A heptomino in the magnetic field B = 2.5

■ ■ ·
■ ■ ·
■ ■ ■

These unit squares have the origin at the picture's lower left corner. Bound the lowest eigenvalue λ₁ of the continuum (−i∇ − A)², with curl A = B and hard walls.

Bounds, including that on |A|, are rounded outwards (lower ones down, upper ones up). Percentages come from the printed bounds.

The flux is 2.5×7/2π = 2.79 quanta. Take A = B(−0.5y + 0.7, 0.5x − 0.7).

hull corner | A/B | squared
(0, 0) | (0.7, −0.7) | 0.98
(3, 0) | (0.7, 0.8) | 1.13
(3, 1) | (0.2, 0.8) | 0.68
(2, 3) | (−0.8, 0.3) | 0.73
(0, 3) | (−0.8, −0.7) | 1.13

So |A| ≤ 1.07B, and by the triangle inequality no √λₙ moves faster than 1.07 per unit of B. If the bound so carried for level n exceeds Ritz value n − 1, Lehmann–Goerisch restores tight lower bounds below n. Each step thus spends at least one level. At B = 0, where Lehmann–Goerisch starts the chain from Liu's bound on a higher level, 3.4828 ≤ λ₁ ≤ 3.4830. Each row carries one bound to the next field, checks it against the Ritz value below it, and encloses λ₁ there.

at the old B | new B | carried bound | Ritz | λ₁
λ₂₁ ≥ 49.32 | 0.26 | (√49.32 − 0.2782)² ≥ 45.48 | λ₂₀ ≤ 45.28 | 3.488 to 3.490
λ₂₀ ≥ 44.97 | 0.34 | (√44.97 − 0.0856)² ≥ 43.82 | λ₁₉ ≤ 43.60 | 3.493 to 3.494
λ₁₉ ≥ 43.18 | 0.4 | (√43.18 − 0.0642)² ≥ 42.34 | λ₁₈ ≤ 41.92 | 3.497 to 3.498
λ₁₇ ≥ 41.17 | 0.52 | (√41.17 − 0.1284)² ≥ 39.53 | λ₁₆ ≤ 39.13 | 3.507 to 3.508
λ₁₆ ≥ 38.90 | 0.72 | (√38.90 − 0.214)² ≥ 36.27 | λ₁₅ ≤ 35.93 | 3.529 to 3.530
λ₁₅ ≥ 35.77 | 0.8 | (√35.77 − 0.0856)² ≥ 34.75 | λ₁₄ ≤ 34.61 | 3.540 to 3.541
λ₁₄ ≥ 34.37 | 1.02 | (√34.37 − 0.2354)² ≥ 31.66 | λ₁₃ ≤ 31.51 | 3.576 to 3.577
λ₁₃ ≥ 31.44 | 1.16 | (√31.44 − 0.1498)² ≥ 29.78 | λ₁₂ ≤ 29.62 | 3.604 to 3.605
λ₁₂ ≥ 29.55 | 1.44 | (√29.55 − 0.2996)² ≥ 26.38 | λ₁₁ ≤ 26.23 | 3.669 to 3.670
λ₁₁ ≥ 26.15 | 1.56 | (√26.15 − 0.1284)² ≥ 24.85 | λ₁₀ ≤ 24.58 | 3.701 to 3.702
λ₁₀ ≥ 24.54 | 1.64 | (√24.54 − 0.0856)² ≥ 23.69 | λ₉ ≤ 23.41 | 3.723 to 3.724
λ₉ ≥ 23.36 | 1.78 | (√23.36 − 0.1498)² ≥ 21.93 | λ₈ ≤ 21.84 | 3.766 to 3.767
λ₈ ≥ 21.80 | 2.26 | (√21.80 − 0.5136)² ≥ 17.26 | λ₇ ≤ 17.13 | 3.936 to 3.937
λ₇ ≥ 17.11 | 2.34 | (√17.11 − 0.0856)² ≥ 16.40 | λ₆ ≤ 16.19 | 3.967 to 3.969
λ₆ ≥ 16.17 | 2.5 | (√16.17 − 0.1712)² ≥ 14.82 | λ₅ ≤ 13.97 | 4.03493 to 4.03502

After 15 steps with 931 quintic functions (2.3 s), 4.03493 ≤ λ₁ ≤ 4.03502, a width of 0.016% of the magnetic shift, which is about 4.03502 − 3.4828 = 0.55222. Also 6.390 ≤ λ₂ ≤ 6.391 and 9.827 ≤ λ₃ ≤ 9.829. The Landau bound λ₁ ≥ B reaches 62% of λ₁, and the diamagnetic bound, which is the field-free 3.4828, reaches 86%. Uncertified, the field-free state has the position covariance C ≈ [0.140, −0.015; −0.015, 0.305], so its shift B² det C/tr C ≈ 0.597 in the best linear gauge is 1.08 times the true one.